Bounds on the spin states of a linear bridge between formally t₂g¹ and t₂g³ ions

The cluster has eight orbitals and eight electrons, with model parameters in eV:
- ion A: orbitals xz, yz and xy at ε = 1.4, with xz and yz raised by 1; U = 5, J = 0.8
- ligand L: orbitals x and y at ε = −8; U = 4, J = 0.8
- ion B: orbitals xz, yz and xy at ε = −8.3; U = 5, J = 0.8
Each atom has Σ εᵢnᵢ + U Σ nᵢ↑nᵢ↓, plus Kanamori's (U − 5J/2)nᵢnⱼ − 2J Sᵢ·Sⱼ + J(c†ᵢ↑c†ᵢ↓cⱼ↓cⱼ↑ + h.c.) for each pair of its orbitals. The hopping −t Σσ (c†ᵢσ cⱼσ + h.c.) has t = 0.9 for A(xz)–L(x), A(yz)–L(y), B(xz)–L(x) and B(yz)–L(y).

E(S) is this finite model's lowest energy with total spin S, measured from −31.7 eV, the rounded minimum without hopping. Which spin is lowest, and how much of the Hilbert space does a proof need?

Bounds are rounded outwards (lower ones down, upper ones up, after a tiny safety margin that can shift even round values). Unless stated otherwise, differences and percentages come from the printed numbers.

Write n(s) for an atom with n electrons and spin s. The atomic multiplets used below are
- A: 1(1/2) at 1.4; 2(1) at 6.4; 2(0) at 8
- L: 2(1) at −14.4; 2(0) at −12.8 and −11.2; 3(1/2) at −16; 4(0) at −16
- B: 2(1) at −14; 3(3/2) at −17.1; 3(1/2) at −14.7; 4(1) at −13.6; 4(0) at −12; 5(1/2) at −7.5

Sort the states of spin S into classes by the multiplet on each atom. If a state's parts have lengths xₖ, then ⟨H⟩ ≥ Σ fₖxₖ² − 2Σ τₖₗxₖxₗ, where fₖ is class k's atomic energy and τₖₗ, for l < k, is the norm of the hopping between two classes. So this comparison matrix's lowest eigenvalue bounds E(S) from below. H also conserves the parity of the electron count in each of {A(xz), L(x), B(xz)}, {A(yz), L(y), B(yz)}, A(xy) and B(xy), so each parity sector can have its own matrix, and E(S) is at least the least of their bounds. Numerically a lowest state lies in (odd, odd, odd, odd) for S = 1 and 2. There the matrix has 93 classes for S = 1 and 54 classes for S = 2, of which the table lists the main ones.

class | A L B | f | τ to earlier rows, S = 1 | τ to earlier rows, S = 2 | x² at the bound, S = 2 | true weight
1 | 1(1/2) 4(0) 3(3/2) | 0 | – | – | 0.811 | 0.826
2 | 1(1/2) 4(0) 3(1/2) | 2.4 | – | no such state | – | –
3 | 1(1/2) 3(1/2) 4(1) | 3.5 | 1.27 to 1, 1.10 to 2 | 1.27 to 1 | 0.084 | 0.084
4 | 2(1) 3(1/2) 3(3/2) | 5 | 1.56 to 1 | 1.56 to 1 | 0.079 | 0.070
5 | 1(1/2) 3(1/2) 4(0) | 5.1 | 1.10 to 2 | no such state | – | –
6 | 2(0) 3(1/2) 3(3/2) | 6.6 | 0.900 to 1 | 0.900 to 1 | 0.014 | 0.013
7 | 2(1) 3(1/2) 3(1/2) | 7.4 | 1.56 to 2 | – | 0.0003 | 0.00006
8 | 2(1) 4(0) 2(1) | 8.1 | 1.04 to 4, 0.972 to 7 | 1.04 to 4, 0.972 to 7 | 0.001 | 0.0006
9 | 2(1) 2(1) 4(1) | 10.1 | 1.10 to 3, 0.900 to 4, 1.19 to 7 | 0.900 to 3, 0.900 to 4, 0.972 to 7 | 0.003 | 0.002
10 | 1(1/2) 2(1) 5(1/2) | 11.2 | 1.27 to 3, 1.10 to 5 | 1.27 to 3 | 0.0009 | 0.0009
11 | 2(1) 2(0) 4(1) | 11.7 | 0.900 to 3, 1.04 to 4, 0.900 to 7 | 0.900 to 3, 1.04 to 4, 0.900 to 7 | 0.002 | 0.001
12 | 1(1/2) 2(0) 5(1/2) | 12.8 | 1.10 to 3, 0.636 to 5 | no such state | – | –
13 | 2(0) 2(0) 4(1) | 13.3 | 0.900 to 3, 1.04 to 6 | no such state | – | –
14 | 2(1) 2(0) 4(1) | 13.3 | 0.636 to 3, 0.735 to 4, 0.687 to 7 | 0.636 to 3, 0.735 to 4, 0.687 to 7 | 0.0009 | 0.0006
the rest | … | … | … | … | 0.004 | 0.002

With their entries unrounded, the whole matrices' lowest eigenvalues are at least −1.1094 and −1.0142. Next, keep all states below a cut in f. Alone they give an upper bound. Keeping their coupling to the rest, whose own block is replaced by floors from its comparison matrix, gives a lower bound. For S = 2 the cuts keep 1, 3, 29, 96 and 209 of 720 states. The last row is a verified diagonalization, and the others took 49 s in all.

method | E(1) | E(2)
classes by charge alone | ≥ −1.4955 | ≥ −1.0715
classes by multiplet | ≥ −1.1868 | ≥ −1.0274
classes by multiplet and parity | ≥ −1.1094 | ≥ −1.0142
cut at 1 eV | [−1.110, 0.001] | [−1.015, 0.001]
cut at 3 eV | [−1.110, 0.001] | [−1.015, 0.001]
cut at 6 eV | [−1.086, −0.796] | [−1.015, −0.796]
cut at 10 eV | [−1.014, −0.892] | [−1.002, −0.893]
cut at 16 eV | [−0.9734, −0.9549] | [−0.9768, −0.9591]
all states | [−0.96891, −0.96890] | [−0.97326, −0.97325]

For S = 2 the multiplet bound in the sector shown misses the last row's upper end by 0.04095 eV, or 4.2% of |E(2)|, which measures the gain from hopping. Making the true state's couplings between classes all negative accounts for 1% of the unrounded slack; that part is interference around loops of classes. The ground state is a quintet, as the same diagonalization puts the spins not shown at or above 1.101 eV, and the triplet is 4.34 to 4.36 meV higher. Only the last row puts every other spin shown above its energy. Comparing the bounds by multiplet and parity with each other would wrongly favour S = 1.

With every hopping scaled, the bound by multiplet and parity and a Lanczos vector give these brackets.

factor | E(1) | E(2) | width/|E(2)|
0.25 | [−0.06712, −0.06646] | [−0.06669, −0.06648] | 0.32%
0.5 | [−0.271, −0.260] | [−0.2635, −0.2605] | 1.2%
1.5 | [−2.591, −1.997] | [−2.187, −2.013] | 8.6%
2 | [−5.073, −3.250] | [−3.738, −3.287] | 14%